Bounds on ground-state correlations in the Hubbard model on the sawtooth chain at n = 13/8

Spin-½ electrons move on an infinite one-dimensional lattice with sites A and B in each cell. Each cell's bonds, with the far end's cell offset in brackets, are of two types:
  α (base): A–A(1), with t = 1
  β (teeth): A–B, B–A(1), with t = 2
Coordination numbers are 4 for A, and 2 for B.

  H = −Σ_bonds t T_ij + Σ_sites U d_i,

with T_ij = Σ_σ (c†_iσ c_jσ + h.c.), n_i = n_i↑ + n_i↓ and d_i = n_i↑ n_i↓. Here U = 3. There are n = 13/8 electrons per site, or 13/4 per cell, and e is the ground-state energy per site. What can be proved about ⟨d(B0)⟩ and ⟨T(A0,A1)⟩ and about other local means, in any ground state averaged over the translations and point symmetries of H? Sites are named by position, so B1 is site B of cell 1.

Bounds and proved ranges are rounded outwards (lower ends down, upper ends up). Percentages and ratios come from the printed numbers.

Averaging also over spin rotations changes none of the means bounded here. The state's expectation values (moments) have the given density, and obey four more kinds of constraint. Minimizing and maximizing a mean over all symmetric moments that do so is a semidefinite program, whose dual certifies the range.

Positivity: ⟨O†O⟩ ≥ 0 for every O on one bond, and for all linear combinations of the following. Operators are taken from windows: those of radius 0 to 4, counted in bonds, around the site B0 hold 1, 3, 7, 11 and 15 sites. The largest supplies c_i; b_i. That of radius 1 supplies S_i; {n_i, n_i²}; c_i c_i; c†_i c_j; c_i c_j; ñ_i c_j; S_i c_j; c†_i c_j c_j; S_i S_j; c†_i c_j c_k; S_i b_j; ñ_i ñ_j c_k. Here a pair i, j is a bond; a triple i, j, k is any three connected sites; ñ_i = n_i − 1; b_iσ = (2n_i,−σ − 1)c_iσ; S is the spin. Adjoints and all spin components are included. Positivity is also imposed for all O on the sites A0 B0 A1, B0 A1 B1, A0 A1 B1 and A0 A1 A2. These involve 624 moments and give e ≥ 0.7520.

Energy: a ground state lies below every trial state. Uncorrelated sites, filled at random so as to minimize just the on-site terms, have energy 1.875. A Hartree–Fock state (local spins up to 0.20, a net spin of 0.19 per site) gives e ≤ 0.7892. Matrix-product states of bond dimension 16, 40 and 100 give e ≤ 0.7847, 0.7841 and 0.7840. So the moments' energy is held below 0.7840.

Stationarity: ⟨[H, O]⟩ = 0 for every number-conserving O. A search among O of low degree gave 35 independent equations with no new moments, raising the bound to 0.7521. Of four simple examples, the three most violated without stationarity follow. We write P_ij = c†_i↑ c†_i↓ c_j↓ c_j↑ + h.c., X_ij = Σ_σ (c†_iσ c_jσ + h.c.) n_i,−σ, Y_ij = Σ_σ (c†_iσ c_jσ + h.c.)(n_i,−σ − n_j,−σ)², S_ij = ½ c†_i σ c_j + h.c. (σ being the Pauli matrices) and R_kij = c†_k↑ c†_k↓ (c_i↓ c_j↑ + c_j↓ c_i↑) + h.c.
O = Σ_σ c†_iσ c_jσ − h.c., with i = B1, j = A1, gives after merging equivalent terms
  −4⟨n(A1)⟩ + 4⟨n(B1)⟩ + ⟨T(A1,B1)⟩ − 3⟨X(A1,B1)⟩ + 3⟨X(B1,A1)⟩ − 2⟨T(A1,A2)⟩ + ⟨T(A0,B1)⟩ + 2⟨T(B0,B1)⟩ = 0.
From the best trial state's unrounded means these terms are about −6.712, 6.288, 0.658, −1.873, 1.748, 0.773, 0.292 and −1.174, which cancel to three decimals. Without stationarity, the moments found at the lowest and highest ⟨d(B0)⟩ make it −1.02 and 0.88.
O = Σ_σ n_i,−σ c†_iσ c_jσ − h.c., with i = B1, j = A1, gives after merging equivalent terms
  8⟨d(B1)⟩ − 2⟨n(A1) n(B1)⟩ + 8⟨S(A1)·S(B1)⟩ + 4⟨P(A1,B1)⟩ − 1.5⟨X(A1,B1)⟩ + 2.5⟨X(B1,A1)⟩ + 1.5⟨Y(A1,B1)⟩ + ⟨X(B1,A0)⟩ + 2⟨X(B0,B1)⟩ − ⟨n(B1) T(A1,A2)⟩ + 4⟨S(B1)·S(A1,A2)⟩ + 2⟨R(B1,A1,A2)⟩ = 0.
From the best trial state's unrounded means these terms are about 4.72, −5.11, −0.23, 0.05, −0.94, 1.46, 0.16, 0.23, −0.98, 0.72, −0.26 and 0.18, which cancel to two decimals. Without stationarity, the moments found at the lowest and highest ⟨d(B0)⟩ make it −1.01 and 0.88.
O = Σ_σ n_i,−σ c†_iσ c_jσ − h.c., with i = A1, j = B1, gives after merging equivalent terms
  8⟨d(A1)⟩ − 2⟨n(A1) n(B1)⟩ + 8⟨S(A1)·S(B1)⟩ + 4⟨P(A1,B1)⟩ + 1.5⟨X(A1,B1)⟩ − 1.5⟨X(B1,A1)⟩ + 1.5⟨Y(A1,B1)⟩ + 2⟨X(A1,A2)⟩ − 0.5⟨n(A1) T(B1,A2)⟩ + 2⟨S(A1)·S(B1,A2)⟩ + ⟨R(A1,B1,A2)⟩ − 0.5⟨n(A1) T(A0,B1)⟩ + 2⟨S(A1)·S(A0,B1)⟩ + ⟨R(A1,A0,B1)⟩ − ⟨n(A1) T(B0,B1)⟩ + 4⟨S(A1)·S(B0,B1)⟩ + 2⟨R(A1,B0,B1)⟩ = 0.
Without stationarity, the moments found at the lowest and highest ⟨d(B0)⟩ make it 1.00 and −0.88.

Stability: the state is a ground state of H − μN for some chemical potential μ, so ⟨O†[H − μN, O]⟩ ≥ 0. This is imposed for linear combinations of one-site operators from the window of radius 1. Since μ is unknown, they have to conserve N. For Hermitian O it is the sum rule ⟨[O, [H, O]]⟩ ≥ 0:
  O = d(B0) gives 4⟨X(B0,A0)⟩ ≥ 0;
  O = n(B0) gives 4⟨T(A0,B0)⟩ ≥ 0.

The table has the proved ranges as constraints are added, and then as some are weakened again.
constraints | ⟨d(B0)⟩ | ⟨T(A0,A1)⟩ | seconds
single bonds and energy | 0.344 to 0.979 | −0.809 to 1.452 | 0.1
positivity and energy | 0.489 to 0.654 | −0.536 to −0.146 | 3
+ stationarity | 0.553 to 0.615 | −0.468 to −0.156 | 4
+ stability | 0.553 to 0.615 | −0.468 to −0.156 | 3
all four, with the mean-field ceiling 0.7892 | 0.551 to 0.621 | −0.473 to −0.131 | 3
no energy ceiling | 0.413 to 0.910 | −0.596 to 1.014 | 3
no energy ceiling and no stability | 0.413 to 0.916 | −0.770 to 1.014 | 3
For ⟨d(B0)⟩, stationarity narrows the range by 62%. With no ceiling it is 8.0 times as wide. For ⟨T(A0,A1)⟩, stationarity narrows the range by 20%. With no ceiling it is 5.2 times as wide, and there stability cuts 10% of the range.

With all constraints, the proved ranges are these, beside uncertified values.
mean | bonds apart | proved range | best trial state | mean field
⟨n(A0)⟩ | 0 | 1.636 to 1.702 | 1.678 | 1.644
⟨n(B0)⟩ | 0 | 1.548 to 1.614 | 1.572 | 1.606
⟨d(B0)⟩ | 0 | 0.553 to 0.615 | 0.590 | 0.606
⟨d(A0)⟩ | 0 | 0.636 to 0.714 | 0.682 | 0.644
⟨T(A0,A1)⟩ | 1 | −0.468 to −0.156 | −0.386 | −0.138
⟨T(A0,B0)⟩ | 1 | 0.584 to 0.686 | 0.658 | 0.577
⟨S(A0)·S(B0)⟩ | 1 | −0.042 to 0.018 | −0.029 | 0.014
⟨S(A0)·S(A1)⟩ | 1 | −0.072 to 0.037 | −0.037 | 0.031
⟨n(A0) n(B0)⟩ | 1 | 2.517 to 2.572 | 2.557 | 2.557
⟨n(A0) n(A1)⟩ | 1 | 2.643 to 2.877 | 2.803 | 2.697
⟨P(A0,A1)⟩ | 1 | −0.027 to 0.022 | 0.003 | 0.000
⟨P(A0,B0)⟩ | 1 | −0.008 to 0.025 | 0.013 | 0.000

The sign of the spin correlation is left open for ⟨S(A0)·S(B0)⟩ and ⟨S(A0)·S(A1)⟩. The ranges prove, for instance, ⟨n(A0)⟩ > ⟨n(B0)⟩, ⟨d(A0)⟩ > ⟨d(B0)⟩ and ⟨n(A0) n(A1)⟩ > ⟨n(A0) n(B0)⟩. They exclude the mean-field value of ⟨T(A0,A1)⟩ and ⟨T(A0,B0)⟩. The energy itself is known to 2.9% of the 1.0910 gained over the uncorrelated sites: 0.7521 ≤ e ≤ 0.7840.